Lehmann's bounds on three ¹A₁ levels of two electrons on charges 3/2, 3/2 and 1/2 (equilateral triangle, R = 1.25 bohr)

Two electrons move in the continuum around fixed point charges: X(1), X(2) and X(3) form an equilateral triangle of side R, where R = 1.25. In atomic units Ĥ = h₁ + h₂ + 1/r₁₂, with h = −∇²/2 − (3/2)/r_X(1) − (3/2)/r_X(2) − (1/2)/r_X(3). Energies omit the Coulomb energy among the centres, 2·(3/4)/1.25 + (9/4)/1.25 = 3. The point group is C2v, with X(1) at (0, 0.63, −0.15), X(2) at (0, −0.63, −0.15) and X(3) at (0, 0, 0.93). In the sector ¹A₁ (totally symmetric), the levels are E₀ ≤ E₁ ≤ …, with each multiplet counted once. Enclose the lowest few together.

Energy bounds are rounded outwards (lower ones and ρ down, upper ones up), and certified gaps are rounded up. Heights above E₀ and their percentages come from the printed bounds.

The states of h below −0.29 are counted by the eigenvalues above 1 of its Birman–Schwinger kernel. Expanding that in 1518 Sturmians, with a bound on the rest, shows that eigenvalue number 31 is at most 0.944, so there are only 30: 13×a₁ + 7×b₂ + 7×b₁ + 3×a₂. Gaussian orbitals |i⟩ approximate those, and 4×a₁ + 2×b₂ + 2×b₁ + a₂ more allow for correlation. Bounds on their residuals prove h ≥ Σ eᵢ|i⟩⟨i| − 0.29(1 − P), where P projects on all 39. These are the main ones used below, with their radius about the centre of charge, their mean inverse distance from each kind of centre (which shows where they sit) and their e:

orbital | √⟨r²⟩ | ⟨1/r_X(1)⟩ | ⟨1/r_X(3)⟩ | e
1a₁ | 0.978 | 1.33 | 0.90 | −2.9857
1b₂ | 1.39 | 1.14 | 0.68 | −1.8158
2a₁ | 1.79 | 0.67 | 0.92 | −1.3757
3a₁ | 2.7 | 0.51 | 0.44 | −1.0378
4a₁ | 3.0 | 0.44 | 0.43 | −0.7210
5a₁ | 3.4 | 0.36 | 0.37 | −0.6563
6a₁ | 4.2 | 0.32 | 0.38 | −0.6276

Without repulsion a configuration has its bare energy, the sum of its e. A state with an electron outside P is only known to lie above −2.9857 − 0.29 = −3.2757, a ceiling on every bound from these orbitals. Bazley's projection restores part of the repulsion: by Cauchy–Schwarz, 1/r₁₂ is at least the operator that is (Q r₁₂ Q)⁻¹ on a set Q of configurations and 0 elsewhere, so that replacement lowers every level.

Alone in Q, a configuration is lifted by 1/⟨r₁₂⟩, which is less than its true ⟨1/r₁₂⟩, while the others stay at their bare energies. The lowest few are:

sector | configuration | bare | ⟨r₁₂⟩ | bare + 1/⟨r₁₂⟩ | ⟨1/r₁₂⟩
¹A₁ | (1a₁)² | −2.9857 − 2.9857 = −5.9714 | 1.255 | −5.17 | 1.04
¹A₁ | 1a₁ 2a₁ | −2.9857 − 1.3757 = −4.3614 | 1.751 | −3.79 | 0.750
¹A₁ | 1a₁ 3a₁ | −2.9857 − 1.0378 = −4.0235 | 2.642 | −3.64 | 0.521
¹A₁ | 1a₁ 4a₁ | −2.9857 − 0.7210 = −3.7067 | 2.911 | −3.36 | 0.434
¹A₁ | 1a₁ 5a₁ | −2.9857 − 0.6563 = −3.6420 | 3.257 | −3.33 | 0.369
¹A₁ | (1b₂)² | −1.8158 − 1.8158 = −3.6316 | 1.762 | −3.06 | 0.800
¹A₁ | 1a₁ 6a₁ | −2.9857 − 0.6276 = −3.6133 | 4.013 | −3.36 | 0.339

That projection supplies a ρ ≤ Eₙ. Take the lowest n Ritz functions ψ of K correlated Gaussians, with upper bounds λ and residuals r = (Ĥ − λ)ψ. If their matrix of (Ĥ − x)(Ĥ − ρ) has k negative eigenvalues, then at least k levels lie between x and ρ, so Eₙ₋ₖ > x. That is Lehmann's bound. Even with half its kinetic energy, h is certified to stay above −4.2. So with T the electrons' kinetic energy and any s > 0, Ĥ + c ≥ (T + s)/2 for c = 8.4 + s/2. Dividing the product by Ĥ + c gives a weighted bound, in which (ρ + c)μ takes the place of ‖r‖² when x is near λ, for a certified μ ≥ 2⟨r|(T + s)⁻¹|r⟩. For comparison, "one by one" estimates the gap from applying that to single functions from the top down, each taking as its ρ the better of the result for the level above and Bazley's bound on it.

¹A₁ has 17·18/2 (a₁⊗a₁) + 9·10/2 (b₂⊗b₂) + 9·10/2 (b₁⊗b₁) + 4·5/2 (a₂⊗a₂) = 253 configurations. With Q made from the lowest orbitals:

orbitals | size of Q | E₀ ≥ | E₁ ≥ | E₂ ≥ | E₃ ≥
1 | 1 | −5.1748 | −4.3614 | −4.0235 | −3.7067
2 | 2 | −5.1557 | −4.3614 | −4.0235 | −3.7067
3 | 4 | −5.1501 | −4.0235 | −3.7882 | −3.7067
4 | 5 | −5.1467 | −4.0235 | −3.7882 | −3.7067
6 | 10 | −5.1272 | −3.7874 | −3.7067 | −3.6420
9 | 18 | −5.1267 | −3.7826 | −3.6420 | −3.6178
13 | 34 | −5.1238 | −3.7708 | −3.6169 | −3.5071
30 | 153 | −5.1157 | −3.7655 | −3.6068 | −3.3632
34 | 187 | −5.1117 | −3.7547 | −3.6061 | −3.3607
39 | 253 | −5.0633 | −3.7355 | −3.5840 | −3.3592

Take n = 3, ρ = −3.36, s = 2 and c = 9.4. In brackets is each Ritz value's gap to its weighted lower bound, with both rounded outwards:

K | λ₀ | λ₁ | λ₂ | seconds
12 | −4.994 (0.216) | −3.688 (0.966) | −3.547 (0.983) | 0.9
24 | −5.017 (0.041) | −3.707 (0.332) | −3.566 (0.261) | 2.0
48 | −5.0212 (0.0079) | −3.715 (0.048) | −3.570 (0.057) | 4.8
96 | −5.0220 (0.0012) | −3.7165 (0.0084) | −3.5711 (0.0095) | 13
192 | −5.02215 (0.00016) | −3.7167 (0.0012) | −3.5713 (0.0013) | 45
384 | −5.022171 (0.000017) | −3.71678 (0.00016) | −3.57132 (0.00017) | 170

At K = 384, the certified gaps compare with the estimates from the matrix's diagonal alone:

level | ‖r‖²/(ρ − λ) | unweighted gap | μ(ρ + c)/(ρ − λ) | weighted gap | one by one
E₀ | 0.0503/1.662171 ≈ 0.030 | 0.031 | 4.44×10⁻⁶·6.04/1.662171 ≈ 1.6×10⁻⁵ | 0.000017 | 1.9×10⁻⁵
E₁ | 0.0424/0.35678 ≈ 0.12 | 0.14 | 8.99×10⁻⁶·6.04/0.35678 ≈ 0.00015 | 0.00016 | 0.00036
E₂ | 0.0543/0.21132 ≈ 0.26 | 0.25 | 5.48×10⁻⁶·6.04/0.21132 ≈ 0.00016 | 0.00017 | 0.00016

level | leading configurations (uncertified) | best enclosure | height above E₀
E₀ | (1a₁)² 96% | [−5.022188, −5.022171] | —
E₁ | 1a₁ 2a₁ 88%, 1a₁ 6a₁ 9% | [−3.71694, −3.71678] | [1.305231, 1.305408] (±0.0068%)
E₂ | 1a₁ 3a₁ 85%, 1a₁ 7a₁ 11% | [−3.57149, −3.57132] | [1.450681, 1.450868] (±0.0064%)